A one-dimensional cluster A₃B₃ with contact forces

The real line holds three bosons A of mass 3 and three bosons B of mass 5. H = Σpᵢ²/2mᵢ + Σgᵢⱼδ(xᵢ − xⱼ) over 15 pairs (ħ = 1), where g(AA) = −3, g(AB) = −2 and g(BB) = 1. Is A₃B₃ stable, and where is the bottom E of its spectrum?

Decimal bounds, including those on the margin of stability, are rounded outwards (lower ones down, upper ones up). Percentages come from the printed bounds.

A pair of reduced mass μ has the cusp exp(−κ|x|), with κ = −μg: κ(AA) = 3 × 3/2 = 9/2, κ(AB) = 2 × 15/8 = 15/4 and κ(BB) = −1 × 5/2 = −5/2. So A₂ is bound at −½ × 9/2 × 3 = −27/4 and AB is bound at −½ × 15/4 × 2 = −15/4.

Hall–Post: the internal kinetic energy is the sum of the pairs' relative ones with weights (mᵢ + mⱼ)/24, and each weight divides that pair's energy. Dropping the BB repulsion leaves E ≥ −3 × (27/4)/(1/4) − 9 × (15/4)/(1/3) = −729/4 = −182.2500.

Barta: E is at least the least Hψ/ψ of any positive ψ. The product ψ of the 15 cusps cancels every δ, and decays in each gap at the rate a = Σκ of the pairs spanning it. With vᵢ = −∂ᵢ ln ψ/mᵢ, the ten orderings up to reflection have
ordering | a | v | Hψ/ψ = −Σ½mv² | probability, rounded to sum to 1
AAABBB | 81/4, 63/2, 135/4, 35/2, 25/4 | −27/4, −15/4, −3/4, 13/4, 9/4, 5/4 | −533/4 | 0.0367
AABABB | 81/4, 63/2, 91/4, 35/2, 25/4 | −27/4, −15/4, 7/4, 7/4, 9/4, 5/4 | −473/4 | 0.0544
AABBAB | 81/4, 63/2, 91/4, 19, 25/4 | −27/4, −15/4, 7/4, 3/4, 17/4, 5/4 | −259/2 | 0.0501
AABBBA | 81/4, 63/2, 91/4, 19, 81/4 | −27/4, −15/4, 7/4, 3/4, −1/4, 27/4 | −167 | 0.0155
ABAABB | 81/4, 19, 91/4, 35/2, 25/4 | −27/4, 1/4, −5/4, 7/4, 9/4, 5/4 | −92 | 0.0902
ABABAB | 81/4, 19, 91/4, 19, 25/4 | −27/4, 1/4, −5/4, 3/4, 17/4, 5/4 | −413/4 | 0.0831
ABABBA | 81/4, 19, 91/4, 19, 81/4 | −27/4, 1/4, −5/4, 3/4, −1/4, 27/4 | −563/4 | 0.0256
ABBAAB | 81/4, 19, 91/4, 19, 25/4 | −27/4, 1/4, −3/4, 5/4, 17/4, 5/4 | −413/4 | 0.0831
BAAABB | 25/4, 19, 91/4, 35/2, 25/4 | −5/4, −17/4, −5/4, 7/4, 9/4, 5/4 | −109/2 | 0.2922
BAABAB | 25/4, 19, 91/4, 19, 25/4 | −5/4, −17/4, −5/4, 3/4, 17/4, 5/4 | −263/4 | 0.2691
The least value, in AABBBA, proves E ≥ −167. The probabilities go as 1/Πa, and averaging with their unrounded values gives E ≤ −83.0749.

The v need not be a gradient. Squaring ∂ᵢ + mᵢvᵢ proves E ≥ −max Σ½mv² whenever the separation speeds of two neighbours, before and after their exchange, add up to at least −2g: 6 for AA, 4 for AB and −2 for BB. The optimum rounds to this, with v reversed and negated in mirror images.
ordering | v | Σ½mv²
AAABBB | −5.98, −2.98, 0.02, 2.79, 1.79, 0.79 | 95.99255
AABABB | −6.1, −3.1, 0.53, 1.76, 2.46, 1.46 | 96.03665
AABBAB | −5.89, −2.89, 1.03, 0.03, 3.33, 2.2 | 95.95415
AABBBA | −5.47, −2.47, 1.63, 0.63, −0.37, 4.76 | 95.99585
ABAABB | −6.09, −1.46, −1.09, 1.91, 2.8, 1.8 | 95.91545
ABABAB | −5.97, −1.14, −1.06, 0.58, 3.69, 2.57 | 96.17315
ABABBA | −5.65, −0.71, −0.81, 1.19, 0.19, 5.31 | 96.0528
ABBAAB | −5.58, −0.6, −1.6, 0.76, 3.76, 2.82 | 95.9584
BAAABB | −3.39, −4.02, −1.02, 1.98, 3.12, 2.12 | 95.98405
BAABAB | −3.18, −4.01, −1.01, 0.99, 3.85, 2.87 | 96.20755
In BAABAB, for instance, BA has −0.83 + 4.83 = 4 with ABABAB, AA has 2 × 3 = 6, AB has 2 + 2 = 4 with BABAAB, BA has 2.86 + 1.14 = 4 with BAAABB and AB has −0.98 + 4.98 = 4 with BAABBA. Hence E ≥ −96.20755.

For an upper bound, let the rate in a gap depend freely on the two groups that it separates: a = 18.3 for A–A₂B₃, 11.4 for B–A₃B₂, 28.9 for A₂–AB₃, 22.7 for AB–A₂B₂, 22.2 for B₂–A₃B, 31.9 for A₃–B₃ and 26.4 for A₂B–AB₂.
ordering | probability, rounded to sum to 1 | v | Σ½mv² | contacts Σga
AAABBB | 0.0690 | −6.1, −53/15, −1, 1.94, 2.16, 2.28 | 110.1 | −54.9 − 86.7 − 63.8 + 22.2 + 11.4 = −171.8
AABABB | 0.0834 | −6.1, −53/15, 0.5, 1.4, 2.16, 2.28 | 102.8 | −54.9 − 57.8 − 52.8 − 44.4 + 11.4 = −198.5
AABBAB | 0.0815 | −6.1, −53/15, 0.5, 0.74, 113/30, 2.28 | 110.8 | −54.9 − 57.8 + 26.4 − 45.4 − 22.8 = −154.5
AABBBA | 0.0508 | −6.1, −53/15, 0.5, 0.74, 0.88, 6.1 | 134.3 | −54.9 − 57.8 + 26.4 + 22.7 − 36.6 = −100.2
ABAABB | 0.1061 | −6.1, −0.88, −37/30, 1.4, 2.16, 2.28 | 87.63 | −36.6 − 45.4 − 79.2 − 44.4 + 11.4 = −194.2
ABABAB | 0.1038 | −6.1, −0.88, −37/30, 0.74, 113/30, 2.28 | 95.68 | −36.6 − 45.4 − 52.8 − 45.4 − 22.8 = −203
ABABBA | 0.0646 | −6.1, −0.88, −37/30, 0.74, 0.88, 6.1 | 119.2 | −36.6 − 45.4 − 52.8 + 22.7 − 36.6 = −148.7
ABBAAB | 0.1038 | −6.1, −0.88, −0.74, 37/30, 113/30, 2.28 | 95.68 | −36.6 + 22.7 − 52.8 − 68.1 − 22.8 = −157.6
BAAABB | 0.1704 | −2.28, −113/30, −37/30, 1.4, 2.16, 2.28 | 64.16 | −22.8 − 68.1 − 79.2 − 44.4 + 11.4 = −203.1
BAABAB | 0.1666 | −2.28, −113/30, −37/30, 0.74, 113/30, 2.28 | 72.21 | −22.8 − 68.1 − 52.8 − 45.4 − 22.8 = −211.9
The unrounded entries give E ≤ −91.7976, and sums of 3, 8 and 24 such functions, which lack in–out correlation between identical particles, give −92.2338, −92.4915 and −92.6361 (1.1 s).

Against E ≤ −92.6361, relative gaps are 97% for Hall–Post, 80% for Barta and 3.7% for the unrounded v, whose bound is −96.0303 (30 ms). Dropping the BB repulsion lowers that to −111.007. Uncertified, the optimum's multipliers (and the trial state) give probability 0.118 (0.158) to BAAABB, 0.119 (0.156) to BAABAB and 0.102 (0.106) to ABBAAB, the trial state's three likeliest orderings, while ⟨δ⟩ is 8.39 (8.21) for AA, 7.15 (6.96) for AB and 4.01 (4.79) for BB.

The same bound on the fragments gives thresholds of at least −75.5478 for B + A₃B₂, at least −52.2649 for B₂ + A₃B, at least −39.1369 for A + A₂B₃, at least −33.6207 for AB + A₂B₂, −27 for A₃ + B₃, at least −26.2337 for A₂B + AB₂ and at least −16.9265 for A₂ + AB₃. So A₃B₃ is stable, by at least 17.0883, or about 18% of |E|.